Gap of a frustration-free condensate with 3 modes

N bosons with annihilators a, b, c have the Hamiltonian H/N, where H = B₁†B₁ + B₂†B₂ + B₃†B₃ + B₄†B₄ and
B₁ = 4a² − b²
B₂ = ab − 2ac
B₃ = ac − c²
B₄ = b² − 2bc
Bound the least nonzero level Δ as N → ∞.

All bounds are rounded outwards (lower ones down, upper ones up). The percentage width comes from the printed bounds.

H is a sum of positive terms hᵢⱼ, one for each pair of particles. On monomials in the creation operators it acts by differentiation, and is an integer matrix. Two particles: H = [[32,−8,0], [−8,4,−2], [0,−4,4]] on a²,b²,bc; H = [[1,−2,0], [−2,5,−2], [0,−1,2]] on ab,ac,c². So a pair term has norm at most 34.143.

Upper bounds. A condensate φ on which every B vanishes has zero energy. Move one boson to an eigenvector of the weighted sum of ∇B∇Bᵀ/|φ|². That state is an eigenstate of H/N up to an error of order 1/√N, so each nonzero eigenvalue x is at least Δ. For example, by amplitudes a:b:c,
1:2:1 has [[65,−32,−1], [−32,21,−10], [−1,−10,21]]/6, x(6x² − 107x + 341) = 0, so Δ ≤ 4.155.

Lower bounds. H² sums products of pair terms that coincide (≥ 0), share one particle (T) or are disjoint (R ≥ 0). If T + tR ≥ κH for n particles and some fixed t, averaging over the n-subsets of N particles gives T + tR(n − 3)/(N − 3) ≥ κH(N − 2)/(n − 2). For large N the left side is at most H², so Δ ≥ κ/(n − 2). For n = 3, κ is the least generalized eigenvalue away from the zero mode. On the class of connected states on which H acts:
a³,a²b,a²c,ab²,abc,ac²,b³,b²c,bc²,c³: H = [[96,0,0,−8,0,0,0,0,0,0], [0,34,−4,0,0,0,−24,0,0,0], [0,−4,42,0,0,−2,0,−8,0,0], [−24,0,0,6,−4,0,0,0,0,0], [0,0,0,−8,10,−4,0,0,−2,0], [0,0,−2,0,−2,12,0,0,0,−6], [0,−8,0,0,0,0,12,−4,0,0], [0,0,−8,0,0,0,−12,12,−4,0], [0,0,0,0,−1,0,0,−4,10,0], [0,0,0,0,0,−2,0,0,0,6]], T = [[6144,0,0,−528,16,0,0,0,0,0], [0,266,−280,0,0,4,−240,96,0,0], [0,−280,698,0,4,−94,192,−144,0,12], [−1584,0,0,162,−36,16,0,0,4,0], [96,0,8,−72,82,−64,0,8,−26,12], [0,4,−94,16,−32,100,0,16,4,−66], [0,−80,64,0,0,0,120,−64,16,0], [0,96,−144,0,4,16,−192,136,−56,0], [0,0,0,4,−13,4,48,−56,64,0], [0,0,4,0,2,−22,0,0,0,30]], κ = −3.334
That proves nothing.

Lower bounds on Δ as n grows. Knabe's version uses only the n-particle gap ε and the pair term's norm, and the other columns are κ/(n − 2):
n | largest matrix | gap ε of H ≥ | Knabe (ε − 34.143)/(n − 2) | t = 0 | t = 1 | t = 100 | seconds
3 | 10 | 0.467 | none | fails (≈ −3.3) | fails (≈ −3.3) | fails (≈ −3.3) | 0.01
4 | 15 | 0.9967 | none | fails (≈ −1.8) | fails (≈ −1.3) | 0.581 | 0.02
5 | 21 | 1.685 | none | fails (≈ −1.2) | fails (≈ −0.56) | 4.123 | 0.02
7 | 36 | 3.594 | none | fails (≈ −0.60) | 0.0757 | 4.1472 | 0.02
10 | 66 | 7.805 | none | fails (≈ −0.26) | 0.589 | 4.1515 | 0.03
15 | 136 | 18.39 | none | fails (≈ −0.027) | 1.18 | 4.1530 | 0.07
25 | 351 | 52.93 | 0.816 | 0.139 | 2.17 | 4.1539 | 0.8

So 4.1539 ≤ Δ ≤ 4.155, a width of 0.026% of the upper bound. A worst state (uncertified) at n = 25, t = 100 has mean composition 16:65:19%, against 17:67:17% (100% in all before rounding) for the best condensate above.